Stark shift of maleic anhydride at 30 kV/cm

Treat maleic anhydride (SMILES O=C1C=CC(=O)O1) as a rigid rotor with principal axes a, b and c, ignoring nuclear spin. Its calculated dipole (B3LYP/def2-SVPD) is 4.26 D along the b axis. With no angular momentum about the field, a state is a function of the field's direction n = (x, y, z) in the frame (a, b, c). In GHz, with its rounded rotational constants, a coupling of 0.5034 per D·kV/cm and L = −i n×∇ on the unit sphere,

H = 6.84 L_x² + 2.46 L_y² + 1.81 L_z² − 64.3y.

Bound its lowest eigenvalue E, and how well 30 kV/cm orients the dipole. All claims are about this model, not about experiment.

Bounds, including derived ones and any figure marked "at least", are rounded outwards (lower ones down, upper ones up). Gaps and percentages come from the printed bounds.

The field term alone gives E ≥ −64.3. To use the kinetic energy, take Barta's bound E ≥ min Hψ/ψ with ψ = exp(k·n). The linear part of this local energy is (8.65k_y − 64.3)y, when k_x = k_z = 0, and the rest is −6.84(n×k)_x² − 2.46(n×k)_y² − 1.81(n×k)_z². Cancelling the linear part, with k ≈ (0, 7.43, 0), proves E ≥ −378, worse than before. The better choice k = (0, 2, 0) has

Hψ/ψ ≈ −47y − 7.24x² − 27.36z².

Add 27.37(x² + y² + z² − 1), which is zero, and complete the squares:

20.13x² + 27.37(y − 0.8586)² + 0.01z² − 47.547.

Done in exact fractions, this gives E ≥ −47.55.

From above, k = (0, 2.7, 0) has |⟨n⟩| = coth 2|k| − 1/(2|k|) = 0.814856, with |k| = 2.70000, and energy (0.814856/2.70000)(4.325·2.7² − 64.3·2.7). Hence E ≤ −42.87.

For a convergent ladder, keep the spherical harmonics up to J, and within the rest replace the field term by its minimum, −64.3. That lowers H and leaves only shell J + 1 coupled; higher shells lie above 1.81(J + 2)(J + 3) − 64.3. At J = 0 the coupled levels solve E = −64.3²/[3(−55.65 − E)], the rest of shell 1 lies at −60.03 and −55.00, and the bound is the least of all these.

J | lower | Ritz (upper) | gap/|E| | time
0 | −75 | 0 | 172% | 6 ms
1 | −65 | −33 | 74% | 7 ms
2 | −54 | −41 | 30% | 6 ms
3 | −44.8 | −43.1 | 3.9% | 8 ms
4 | −43.580 | −43.486 | 0.22% | 8 ms
5 | −43.5249 | −43.5199 | 0.011% | 10 ms
6 | −43.52255 | −43.52234 | 0.00048% | 10 ms
7 | −43.522467 | −43.522461 | 1.4×10⁻⁵% | 20 ms
8 | −43.522466 | −43.522464 | 4.6×10⁻⁶% | 20 ms

So the exponentials miss E by 9.3% from below and 1.5% from above, and the ladder passes them at J = 3 and J = 3. Second-order perturbation theory, −(64.3²/8.65)/3 = −159, is too low by at least 110. Harmonic libration about the field, with quanta 15.26 and 29.66, gives half their sum less 64.3, or −41.84, too high by at least 1.6.

E is concave in the field, and its slope against the relative field is −64.3⟨cos⟩, for the angle between dipole and field. At 29.7 and 30.3 kV/cm it is at least −42.99263 and −44.05288, against at most −43.52246 midway. So (−42.99263 + 43.52246)/0.01 ≤ 64.3⟨cos⟩ ≤ (−43.52246 + 44.05288)/0.01, and for maleic anhydride ⟨cos⟩ lies in [0.82399, 0.82492]. The next eigenvalue of this H, 4.27 above E without a field, lies in [−28.53548, −28.53546] by the last row's matrices, which is 14.9869 to 14.9871 above it.

Gaps and ratios use the printed bounds unless stated. Intermediate decimals and uncertified values are each rounded from full precision. The comparisons with E use the table's best bounds, which are tighter than the worked exponentials'.